Is there a complete gap above band 6 of a body-centred cubic lattice with space group I4₁32?

An atom in the infinite continuum has H = −∇² + V with

V = −0.5 [sin(x + y) + sin(x − y) + cyclic].

Lengths are in units of a/2π and energies of (2πħ/a)²/2m, for a cube of side a. Reciprocal vectors G = (h, j, l) have integer entries with h + j + l even, and |G|² = h² + j² + l². Bound Δ = min E₇(k) − max E₆(k), over the whole Brillouin zone of the primitive cell. “+ cyclic” adds the two images, under x → y → z → x, of all the terms before it in its sum.

Bounds are rounded outwards (lower ones down, upper ones up), and squared distances are rounded up. Percentages and bounds on Δ come from the printed numbers, unless marked “before rounding” or “by slope”.

Term by term V ≥ −(0.5×6) = −3, and subdividing the cell proves V ≥ v = −1.51. Treated as separate oscillators (uncertified), the wells give no gap above band 6, to the digits shown.

well at (in units of π) | per primitive cell | V | curvatures κ | quanta √(2κ) | lowest level
(1/4, 1/4, 1/4) | 4 | −1.50 | 0.500, 0.500, 2.00 | 1.00, 1.00, 2.00 | 0.50

Symmetry and time reversal leave 1/48 of the zone, a tetrahedron with corners Γ = (0, 0, 0), N = (1/2, 1/2, 0), P = (1/2, 1/2, 1/2) and H = (1, 0, 0), where |k|² ≤ 1. Plane waves up to a cutoff give upper bounds. On the rest H(k) ≥ d(G) = (|G| − |k|max)² − 1.51. If every d exceeds 2.8, subtracting Σ V|G⟩⟨G|V/(d − 2.8) over them (Schur) gives a lower matrix, whose levels below 2.8 are lower bounds at every k. Where a coarse search puts the edges, the two matrices give:

G² up to | waves | least d | E₆ at P | E₇ at (3/4, 1/4, 1/4)
4 | 19 | (√6 − 1.00)² − 1.51 ≈ 0.6 | ≤ 2.298, no lower bound | ≤ 2.026, no lower bound
10 | 79 | (√12 − 1.00)² − 1.51 ≈ 4.6 | [2.128, 2.141] | [1.8615, 1.8701]
16 | 141 | (√18 − 1.00)² − 1.51 ≈ 9.0 | [2.13194, 2.13232] | [1.86696, 1.86721]

With 141 waves, the symmetry points and corners show that Δ ≤ 1.898 − 2.131 = −0.233:

k | levels for V = 0 | lower bands, roughly | E₆ | E₇
Γ | 0, 2 (×12) | −0.33, 1.20, 1.20, 1.20, 1.78 | [1.782, 1.783] | [1.897, 1.898]
N | 1/2 (×2), 3/2 (×4), 5/2 (×4) | −0.03, 0.28, 1.00, 1.36, 1.46 | [1.497, 1.498] | [2.201, 2.202]
P | 3/4 (×4), 11/4 (×12) | 0.13, 0.13, 0.89, 0.89, 2.13 | [2.131, 2.133] | [2.263, 2.264]
H | 1 (×6), 3 (×8) | 0.35, 0.35, 0.35, 1.28, 1.28 | [1.278, 1.279] | [2.734, 2.736]

In between, use that H(k) − |k|² is affine in k. Cut the domain into eight cells and freeze the six lowest states of each centre. Their top Ritz value is at least E₆ and convex in k, so the corners prove E₆ ≤ 2.369:

corners (worst 6 cells) | top Ritz value there
(1/2, 0, 0), N, (3/4, 1/4, 1/4), H | 2.122, 2.369, 1.883, 1.628
(1/4, 1/4, 1/4), N, P, (1/2, 1/4, 1/4) | 1.877, 1.681, 2.322, 2.057
(1/2, 1/4, 1/4), (1/2, 1/2, 1/4), P, (5/8, 3/8, 3/8) | 1.995, 2.004, 2.310, 2.217
(1/2, 1/4, 1/4), (1/2, 1/2, 1/4), (5/8, 3/8, 3/8), (3/4, 1/4, 1/4) | 1.915, 2.202, 2.127, 1.887
(1/2, 1/4, 1/4), N, (1/2, 1/2, 1/4), (3/4, 1/4, 1/4) | 1.998, 1.727, 1.965, 2.175
Γ, N, (1/4, 1/4, 1/4), (1/2, 0, 0) | 2.054, 1.776, 1.877, 2.129

For E₇, cut the domain afresh, and in each cell add to the lower matrix a large multiple of the projector on the centre's six lowest states. That has rank six, so the least eigenvalue μ is still at most E₇. For any point c, μ − |k − c|² is concave in k, so its least value at the corners bounds the whole cell. With rounded entries this gives E₇ ≥ 1.647:

corners (worst 6 cells) | μ there | c | squared distance to c | least difference
(1/2, 0, 0), N, (3/4, 1/4, 1/4), (3/4, 1/4, 0) | 1.983, 1.649, 1.808, 1.835 | (0.52, 0.48, 0.02) | 0.232, 0.002, 0.159, 0.107 | 1.647
(1/4, 1/4, 1/4), N, P, (1/2, 0, 0) | 1.779, 2.074, 2.163, 1.667 | (0.45, 0.05, 0.05) | 0.120, 0.208, 0.408, 0.008 | 1.659
Γ, (1/4, 1/4, 0), (1/4, 1/4, 1/4), (1/4, 0, 0) | 1.681, 1.957, 1.750, 1.851 | (0.08, 0.08, 0.08) | 0.020, 0.065, 0.087, 0.042 | 1.661
(1/2, 0, 0), (3/4, 1/4, 0), (3/4, 1/4, 1/4), H | 2.043, 2.032, 1.665, 2.701 | (3/4, 1/4, 1/4) | 0.188, 0.063, 0, 0.188 | 1.665
(1/2, 0, 0), N, P, (3/4, 1/4, 1/4) | 1.911, 1.763, 2.154, 1.792 | (0.61, 0.39, 0.11) | 0.177, 0.037, 0.177, 0.059 | 1.726
(1/4, 1/4, 0), (1/2, 1/4, 0), (1/4, 1/4, 1/4), (1/2, 0, 0) | 1.898, 1.887, 1.780, 1.833 | (0.34, 0.16, 0.16) | 0.042, 0.060, 0.025, 0.077 | 1.755

Conversely, E₆ ≥ 2.20145 at (9/16, 7/16, 7/16) and E₇ ≤ 1.76679 at about (0.113, 0.113, 0.113), both found by the bisection below, so Δ ≤ −0.43466. The slack is the distance to that, as a share of its size. Now bisect the worst cell repeatedly, each half keeping its parent's bound if that is better. Here the corner values and distances aren't rounded. For comparison, the last column uses only that √(E + 1.51) has slope at most 1 in k, with at least as many cells.

cells | max E₆ ≤ | min E₇ ≥ | Δ ≥ | slack | time | Δ ≥, by slope
1 + 1 | 2.854 | 1.029 | −1.825 | 320% | 63 ms | −3.995
8 + 8 | 2.369 | 1.648 | −0.721 | 66% | 0.6 s | −2.173
40 + 40 | 2.225 | 1.746 | −0.479 | 10% | 3.2 s | −1.213
200 + 200 | 2.20180 | 1.76672 | −0.43508 | 0.097% | 11 s | −0.718

So −0.43508 ≤ Δ ≤ −0.43466, and the bands overlap. Before rounding, the cutoff's uncertainty in the two levels behind the upper bound makes up 87% of this interval. Discarding the cells whose bounds rule them out puts the maximum within 0.035 of (9/16, 7/16, 7/16) and the minimum within 0.029 of (0.113, 0.113, 0.113), up to symmetry, so the overlap is indirect. The symmetry points and corners alone overestimate Δ by at least 1.897 − 2.133 + 0.4346 = 0.1986.

The same proof at other depths gives:

V scaled by | max E₆ | min E₇ | Δ
0.5 | [2.463, 2.467] | [1.781, 1.783] | [−0.686, −0.680]
1 | [2.20145, 2.20180] | [1.76672, 1.76679] | [−0.43508, −0.43466]
1.5 | [1.952, 1.955] | [1.621, 1.623] | [−0.334, −0.329]
2 | [1.586, 1.594] | [1.482, 1.484] | [−0.112, −0.102]